A one-dimensional cluster A₂BC with contact forces

The real line holds two bosons A of mass 3, one particle B of mass 1 and a fixed centre C. H = Σpᵢ²/2mᵢ + Σgᵢⱼδ(xᵢ − xⱼ) over six pairs (ħ = 1), where g(AA) = −1, g(AB) = −3, g(AC) = 0 and g(BC) = −1. Is A₂BC stable, and where is the bottom E of its spectrum?

Decimal bounds, including those on the margin of stability, are rounded outwards (lower ones down, upper ones up). Percentages come from the printed bounds.

A pair of reduced mass μ has the cusp exp(−κ|x|), with κ = −μg: κ(AA) = 1 × 3/2 = 3/2, κ(AB) = 3 × 3/4 = 9/4, κ(AC) = 0 × 3 = 0 and κ(BC) = 1 × 1 = 1. So A₂ is bound at −½ × 3/2 × 1 = −3/4, AB is bound at −½ × 9/4 × 3 = −27/8 and BC is bound at −½ × 1 × 1 = −1/2.

Share each particle's kinetic energy equally among its attractive pairs (two for A, three for B), which then have reduced masses μ(AA) = 3, μ(AB) = 2 and μ(BC) = 3. That gives E ≥ −Σμg²/2 = −21.

Barta: E is at least the least Hψ/ψ of any positive ψ. The product ψ of the six cusps cancels every δ, and decays in each gap at the rate a = Σκ of the pairs spanning it. With vᵢ = −∂ᵢ ln ψ/mᵢ, the six orderings up to reflection have
ordering | a | v | Hψ/ψ = −Σ½mv² | probability
AABC | 15/4, 9/2, 1 | −5/4, −1/4, 7/2, 0 | −75/32 − 3/32 − 49/8 = −137/16 | 0.3125
AACB | 15/4, 9/2, 11/2 | −5/4, −1/4, 0, 11/2 | −75/32 − 3/32 − 121/8 = −281/16 | 0.0568
ABAC | 15/4, 19/4, 1 | −5/4, −1, 5/4, 0 | −75/32 − 1/2 − 75/32 = −83/16 | 0.2961
ABCA | 15/4, 19/4, 15/4 | −5/4, −1, 0, 5/4 | −75/32 − 1/2 − 75/32 = −83/16 | 0.0789
ACAB | 15/4, 19/4, 11/2 | −5/4, 0, −1/4, 11/2 | −75/32 − 3/32 − 121/8 = −281/16 | 0.0538
BAAC | 11/2, 19/4, 1 | −11/2, 1/4, 5/4, 0 | −121/8 − 3/32 − 75/32 = −281/16 | 0.2019
The least value, in AACB, ACAB and BAAC, proves E ≥ −281/16 = −17.5625. The probabilities go as 1/Πa, and averaging with their unrounded values gives E ≤ −647/64 ≤ −10.1093.

The v need not be a gradient. Squaring ∂ᵢ + mᵢvᵢ proves E ≥ −max Σ½mv² whenever the separation speeds of two neighbours, before and after their exchange, add up to at least −2g: 2 for AA, 6 for AB, 0 for AC and 2 for BC. The centre C keeps v = 0. The optimum rounds to this, with v reversed and negated in mirror images.
ordering | v | Σ½mv²
AABC | −2.14, −1.14, 2.49, 0 | 11.91885
AACB | −1.1, −0.1, 0, 4.49 | 11.91005
ABAC | −2.32, −0.85, 1.52, 0 | 11.90045
ABCA | −2.3, −1, 0, 1.52 | 11.9006
ACAB | −0.93, 0, −0.1, 4.6 | 11.89235
BAAC | −4.6, −0.07, 0.93, 0 | 11.8847
In BAAC, for instance, BA has 4.53 + 1.47 = 6 with ABAC, AA has 2 × 1 = 2 and AC has −0.93 + 0.93 = 0 with BACA. Hence E ≥ −11.91885.

For an upper bound, let the rate in a gap depend freely on the two groups that it separates: a = 5 for A–ABC, 4.8 for B–A₂C, 3.1 for C–A₂B, 6.2 for A₂–BC and 5.9 for AB–AC.
ordering | probability | v | Σ½mv² | contacts Σga
AABC | 0.1953 | −5/3, −0.4, 3.1, 0 | 9.212 | −5 − 18.6 − 3.1 = −26.7
AACB | 0.1261 | −5/3, −0.4, 0, 4.8 | 15.93 | −5 − 4.8 = −9.8
ABAC | 0.2052 | −5/3, −0.9, 14/15, 0 | 5.878 | −15 − 17.7 = −32.7
ABCA | 0.1272 | −5/3, −0.9, 0, 5/3 | 8.738 | −15 − 5.9 = −20.9
ACAB | 0.1325 | −5/3, 0, 11/30, 4.8 | 15.89 | −14.4
BAAC | 0.2137 | −4.8, −11/30, 14/15, 0 | 13.03 | −14.4 − 5.9 = −20.3
The unrounded entries give E ≤ −11.0495, and sums of 3, 8 and 24 such functions, with identical particles told apart and then symmetrized, give −11.1290, −11.2366 and −11.2725 (1.1 s).

Against E ≤ −11.2725, relative gaps are 86% for shared kinetic energy, 56% for Barta and 5.6% for the unrounded v, whose bound is −11.8996 (10 ms). Uncertified, the optimum's multipliers (and the trial state) give probability 0.236 (0.207) to BAAC, 0.156 (0.179) to ABAC and 0.124 (0.175) to AABC, the trial state's three likeliest orderings, while ⟨δ⟩ is 2.60 (2.82) for AA, 3.08 (2.92) for AB, 1.71 (2.07) for AC and 2.71 (2.13) for BC.

The same bound on the fragments gives thresholds of at least −10.0834 for C + A₂B, at least −4.6173 for A + ABC, −27/8 for AB + AC, −5/4 for A₂ + BC and at least −0.7501 for B + A₂C. So A₂BC is stable, by at least 1.1891, or about 11% of |E|.